He⁺ in a trap and in an electric field of 0.08, m = 1: finding a lower bound with a short, complete proof

An electron moves at distance r from a nucleus of charge 2 fixed at the origin. A harmonic trap of frequency 0.15 is centred on the origin. An electric field of 0.08 is parallel to z. E is the lowest level with angular momentum 1 about the z axis. In atomic units
  H = −∇²/2 + V, with V = −2/r + 2z/25 + 9r²/800.
A large variational calculation gives a computed E, which guides the searches but is not used in the proofs. The task is to prove a lower bound without a basis set, and to find an upper bound.

The configurations are |z| ≤ r. The lowest state is unique and has no nodes beyond those that its symmetry forces, so it is χ times a function of r and z, where χ = x + iy. As ∇²χ = 0, ∇²(χf) = χΔf, where Δf = ∇²f + 2∇χ·∇f/χ. Then
  |∇r|² = 1, |∇z|² = 1, ∇r·∇z = z/r, Δr = 4/r, Δz = 0.

The local energy of φ = χ exp(−S) is
  W = Hφ/φ = V + ΔS/2 − |∇S|²/2.
For any state ψ of this form, integration by parts gives ⟨ψ|H − W|ψ⟩ = ∫|∇ψ − ψ∇φ/φ|²/2 ≥ 0, so E ≥ inf W (Barta's inequality). Here S must be finite inside the region. It may have cusps, but no kink across a surface, which would add a delta function to W. To be checked by hand, the proof must be short, so allow at most 25 terms in the numerator of W minus a constant, as one fraction in r and z. Limits are for ε → 0⁺. Proved bounds are rounded outwards.

A beam search adds simple terms to S one at a time, within that limit, with constants sized from the variational calculation. At each step it keeps up to three forms of S, judged by their gap to the computed E and the length of the numerator, and in all it tries about 190. The steps below retrace the start of the winning form, and show in hindsight that all but the last fall short of the final bound. Each new term is compared with others that are picked afterwards, from those that do clearly worse, or from the best few of those that are too long for the search.

Start with S = αr + βz, for which
  W = 2(α − 1)/r − α²/2 − β²/2 − αβz/r + 2z/25 + 9r²/800.
A search over simple configurations finds a few that bound inf W from above.
  At r = 1, z = 1 (along +z), W is W₁ = −α²/2 − αβ − β²/2 + 2α − 1527/800.
  At r = 3, z = −3 (along −z), W is W₂ = −α²/2 + αβ − β²/2 + 2α/3 − 1933/2400.
  At r = 2, z = 2 (along +z), W is W₃ = −α²/2 − αβ − β²/2 + α − 159/200.
So inf W ≤ W₁/5 + 3W₂/5 + W₃/5 = −α²/2 + αβ/5 − β²/2 + α − 128/125 = −3019/6000 − (5α − β − 5)²/50 − (24β − 5)²/1200. Whatever the coefficients, that is at most −0.503.

Some candidates for a term γf, with all the coefficients optimized (computed):
  f | terms in the numerator | best γ | inf W
  1/(5 + r − z) | 32 | −2.5 | −0.486
  z²/(5 + r)² | 28 | −0.68 | −0.483
  z² | 7 | −0.012 | −0.482
  r² − z² | 8 | 0.015 | −0.479
  ln(5 + r − z) | 17 | 0.65 | −0.484
The winning form has f = r² − z², for which Δf = 8, so that S = αr + βz + γ(r² − z²) and
  W = 2(α − 1)/r + 4γ + 2z/25 + 9r²/800 − (α + 2γr)²/2 − (β − 2γz)²/2 − z(α + 2γr)(β − 2γz)/r.
A search over simple configurations finds a few that bound inf W from above.
  At r = ε, z = ε (at the origin, along +z), εW tends to C₁ = 2α − 2, which must not be negative.
  At r = 1, z = 1 (along +z), W is W₁ = −α²/2 − αβ − β²/2 + 2α + 4γ − 1527/800.
  At r = 3, z = −1 (at 109° to +z), W is W₂ = −α²/2 + αβ/3 − 16αγ/3 − β²/2 − 16γ² + 2α/3 + 4γ − 1549/2400.
  At r = 3, z = −3 (along −z), W is W₃ = −α²/2 + αβ − β²/2 + 2α/3 + 4γ − 1933/2400.
So inf W ≤ W₁/5 + 7W₂/10 + W₃/10 + C₁/21 = −α²/2 + 2αβ/15 − 56αγ/15 − β²/2 − 56γ²/5 + 36α/35 + 4γ − 28261/28000, which is concave. Whatever the coefficients, that is at most −0.47.

Some candidates for a term δf, with all the coefficients optimized (computed):
  f | terms in the numerator | best δ | inf W
  r² | 8 | −0.0050 | −0.478
  rz | 10 | 0.014 | −0.470
  r²/(2 + r) | 20 | −0.11 | −0.477
  1/(3 + r − z) | 35 | −0.21 | −0.472
Another candidate within the limit, ln(3 + r + z), does better at this step. But the winning form has f = rz, for which Δf = 6z/r, so that S = αr + βz + γ(r² − z²) + δrz and
  W = 2(α − 1)/r + 4γ + 3δz/r + 2z/25 + 9r²/800 − (α + 2γr + δz)²/2 − (β − 2γz + δr)²/2 − z(α + 2γr + δz)(β − 2γz + δr)/r.
A search over simple configurations finds a few that bound inf W from above.
  At r = ε, z = −ε (at the origin, along −z), εW tends to C₁ = 2α − 2, which must not be negative.
  At r = 2.5, z = −1.5 (at 127° to +z), W is W₁ = −α²/2 + 3αβ/5 − 16αγ/5 + 3αδ − β²/2 − 17βδ/5 − 8γ² + 24γδ/5 − 13δ²/2 + 4α/5 + 4γ − 9δ/5 − 2719/3200.
  At r = 2, z = 0 (at 90° to +z), W is W₂ = −α²/2 − 4αγ − β²/2 − 2βδ − 8γ² − 2δ² + α + 4γ − 191/200.
So inf W ≤ W₁/4 + 3W₂/4 + C₁/25 = −α²/2 + 3αβ/20 − 19αγ/5 + 3αδ/4 − β²/2 − 47βδ/20 − 8γ² + 6γδ/5 − 25δ²/8 + 103α/100 + 4γ − 9δ/20 − 12911/12800, which is concave. Whatever the coefficients, that is at most −0.465.

Some candidates for a term ηf, with all the coefficients optimized (computed):
  f | terms in the numerator | best η | inf W
  z²/(5 + r) | 29 | 0.12 | −0.4595
  z²/r | 15 | 0.014 | −0.4676
  z² | 10 | 0.018 | −0.4569
  z³/r | 16 | −0.0057 | −0.4682
The winning form has f = z², for which Δf = 2, so that S = αr + βz + γ(r² − z²) + δrz + ηz².
The winning form has one more term, ln(2 + r), which raises inf W to about −0.4504 (computed). But no short proof is found beyond this step, so stop here.
This step's optimum has α ≈ 1.00, β ≈ 0.120, γ ≈ 0.0214, δ ≈ 0.0272 and η ≈ 0.0178. To leave room to round the coefficients, aim for E ≥ −0.458. No short proof of that is found, nor of E ≥ −0.46, so settle for E ≥ −0.463. The best bound proved along the way is E ≥ −0.452, with S = 161r/200 + 21z/200 + 17(r² − z²)/400 + 3rz/100 + 3z²/80 + 43 ln(2 + r)/100, but its proof is not short enough to check by hand.

Round the coefficients to fractions one at a time, optimizing the rest again. Repeat with larger denominators, and keep the shortest proof found. With S = r + z/8 + 9(r² − z²)/400 + rz/40 + 7z²/400,
  ∂S/∂r = 1 + 9r/200 + z/40
  ∂S/∂z = 1/8 + r/40 − z/100
  ΔS = 4/r + 43/200 + 3z/(20r)
Multiply W + 0.463 by D = 80000r, which is positive, one part at a time:
  D(V + 0.463) = −160000 + 37040r + 6400rz + 900r³
  DΔS/2 = 160000 + 8600r + 6000z
  D|∇S|²/2 = r(200 + 9r + 5z)² + 2z(200 + 9r + 5z)(25 + 5r − 2z) + r(25 + 5r − 2z)²
    = 40625r + 10000z + 3850r² + 4350rz − 550z² + 106r³ + 160r²z + 43rz² − 20z³
  N = D(W + 0.463) = 5015r − 4000z − 3850r² + 2050rz + 550z² + 794r³ − 160r²z − 43rz² + 20z³
Put r = v + w and z = v − w, with v ≥ 0 and w ≥ 0. Then
  N = 1015v + 9015w − 1250v² − 8800vw − 5350w² + 611v³ + 2205v²w + 2645vw² + 891w³
Rounding each coefficient down gives N ≥ 10Q, where
  Q = 100v + 900w − 130v² − 880vw − 540w² + 61v³ + 220v²w + 260vw² + 89w³
    Its terms come closest to cancelling near v = 1, w = 1.6, so try simple squares, including some that are small there, and choose among them by linear programming:
    = (10 − 5v − 3w)²(3v + 125w)/15 + 11(1 − v)²(10v + w)/2 + 2(2 − w)²(3v + 5w) + v + 127w/6 + vw/3 + v³ + v²w/6 + 11vw²/5 + 4w³
In the final forms, every term is a product of squares and of factors that are nonnegative in the allowed ranges, so W ≥ −0.463 everywhere, and E ≥ −0.463.

For an upper bound, try ψ = χP exp(−S), with S = αr and P a polynomial. With the parameters optimized (computed), a constant polynomial gives −0.4255. Add up to three more terms, one at a time, for as long as each closes at least 5% of the gap to the computed E and leaves the working short.
For the first of them, eight candidates are tried. The best, and a few of those that do clearly worse, would give:
  r²: −0.4278
  z²: −0.4257
  rz: −0.4409
  z: −0.4432
Keep z.
The other seven are tried for the next term, and are listed in the same way:
  rz: −0.4434
  r²: −0.4445
  r³: −0.4444
Keep r².
The other six are tried for the next term, and are listed in the same way:
  z²: −0.4456
  r: −0.4446
  rz²: −0.4455
Keep z².

Take S = 33r/32 and P = 186 − 31z − 3r² + 4z². By the variational principle E ≤ ⟨WP² + |∇P|²/2⟩/⟨P²⟩, where ⟨X⟩ is the mean of X with weight |χ|² exp(−2S). Here
  W = V + ΔS/2 − |∇S|²/2 = 1/(16r) − 1089/2048 + 2z/25 + 9r²/800
  P² = 34596 − 11532z − 1116r² + 2449z² + 186r²z − 248z³ + 9r⁴ − 24r²z² + 16z⁴
  |∇P|²/2 = 961/2 − 62z + 18r² − 16z²
Averaged over directions with weight |χ|², z → 0, z² → r²/5, z³ → 0, z⁴ → 3r⁴/35 and z⁵ → 0. The radial integral has the weight r⁴, with r from 0 to ∞. Every integrand is then a polynomial times an exponential, and ∫rⁿ exp(−kr) = n!/kⁿ⁺¹.
With the exact means, ⟨P²⟩ ≈ 30697.1 and ⟨WP² + |∇P|²/2⟩ ≈ −13678.5, which proves E ≤ −0.4455.

Together, −0.463 ≤ E ≤ −0.4455, a window of 0.0175.